Bosons with frustrated hopping on the stacked kagome lattice at filling 1/4

Each site of the infinite stacked kagome lattice (kagome layers directly above one another) holds any number of bosons, n = b†b. A site has 4 in-plane bonds and 2 interlayer bonds.
H = Σ_in-plane K_ij + ½ Σ_interlayer K_ij + Σ u_i, with K_ij = b_i†b_j + h.c. and u = (5/2)n(n − 1).
Bound e, the lowest energy per site at mean density ⟨n⟩ = 1/4.

Bounds and percentage ranges are rounded outwards (lower ends down, upper ends up). Gaps and other percentages come from the printed numbers.

Anderson's bound writes H as a sum of overlapping cluster Hamiltonians h, each at least its lowest level. A chemical potential handles the density: replacing u by v = u + 5n shifts e by 1.25. Each h conserves N = Σ n, so small N can be diagonalized (levels at or near the minimum are rounded down, to certified floors). For the tail of large N, h is bounded by a sum of one-site floors, since ±K_ij ≤ n_i + n_j.
An in-plane bond has h = K₁₂ + 0.2(v₁ + v₂). On |0, 2⟩, |1, 1⟩, |2, 0⟩ it is [3, √2, 0; √2, 2, √2; 0, √2, 3]. For N = 0…2 the lowest levels are 0, −0.0001, 0.438. For whole n the floor is 0.5n² − 0.5n ≥ 0 on each end, so h ≥ 0 for all N.
An interlayer bond has 1/2 times the h of an in-plane bond.
So e ≥ −1.25 + 2 × (−0.0001) − 0.0001 ≥ −1.251.

Trial states bound e from above. The best Gutzwiller product of one-site states that was found has probabilities P(0), P(1), … ≈ 0.760, 0.230, 0.010, <0.001, … with |⟨b⟩| = 0.49; its phases are optimized over a 6-site cell. From its unrounded amplitudes, on-site energy 0.0504 and hopping −0.7116 give e ≤ −0.661. Products of clusters of 2 sites, holding 1/4 of the in-plane bonds, give −0.662. Those of 3 sites, holding 1/2 of the in-plane bonds, give −0.663.

In the table, a cluster's bonds first have equal weights within a class, each with its share of its ends. Then each u, n and bond gets its own weight. The chemical potential is optimized for every entry. Sectors up to the listed N (lower for a row's smaller clusters) are certified one by one. A star is all the bonds at one site. A star's rim is the bonds among its tips. An asterisk means that the tail's floor is reached, so a higher N could do better. Gaps from the reweighted bounds to −0.663 are relative to T = 0.711, the size of the hopping energy in the cluster product.
clusters | sites | N ≤ | states in the largest sector | e ≥ (equal) | e ≥ (reweighted) | gap | seconds
bonds | 2, 2 | 24 | 25 | −1.251 | −1.251 | 83% | 0.3
pairs of adjacent bonds of one class | 3, 3 | 4 | 15 | −1.251 | −1.251 | 83% | 0.09
triangles + interlayer bonds | 3, 2 | 6 | 28 | −0.906 | −0.751 | 12% | 0.2
4-rings | 4 | 5 | 56 | −1.251 | −1.251 | 83% | 0.05
stars | 7 | 7 | 1716 | −1.222* | −1.197* | 75% | 4
stars with their rims | 7 | 7 | 1716 | −1.191* | −1.094* | 61% | 3

Once averaged over the lattice's symmetries, a state has the same ⟨n⟩, ⟨u⟩ and ⟨K⟩ throughout each class, and reweighting exploits that. The optimum of the equally weighted triangles + interlayer bonds has these uncertified averages:
part | averages | its best share of the class's u or K
α: 3 sites of degree 2 | ⟨n⟩ = 0.04, ⟨u⟩ = 0.00 | 0.80
3 in-plane bonds α–α | ⟨K⟩ = −0.04 | 1.00
β: 2 sites of degree 1 | ⟨n⟩ = 1.00, ⟨u⟩ = 0.95 | 0.20
1 interlayer bond β–β | ⟨K⟩ = −1.94 | 1.00
After reweighting, ⟨u⟩ = 0.00 on sites, ⟨K⟩ = −0.25 on in-plane bonds and ⟨K⟩ = −0.51 on interlayer bonds. Leaving the weights of n or of u unoptimized gives −0.876 or −0.751. With all weights free, also making equivalent sites agree on every P(n) up to n = 4 adds nothing visible. Thus −0.751 ≤ e ≤ −0.663, and the Gutzwiller bound is too high by 0.28% to 13% of T.

With the hopping scaled by s, using reweighted triangles + interlayer bonds:
s | e ≥ | Gutzwiller e ≤ | its largest |⟨b⟩|
1/4 | −0.188 | −0.149 | 0.46
1/2 | −0.376 | −0.313 | 0.47
3/4 | −0.563 | −0.484 | 0.48
5/4 | −0.938 | −0.840 | 0.49
3/2 | −1.126 | −1.021 | 0.49
2 | −1.501 | −1.387 | 0.49
As e is concave in s, the true hopping energy at s = 1 is at least (−1.501 + 0.663)/1 = −0.838 and at most (−0.663 + 0.188)/0.75 < −0.633.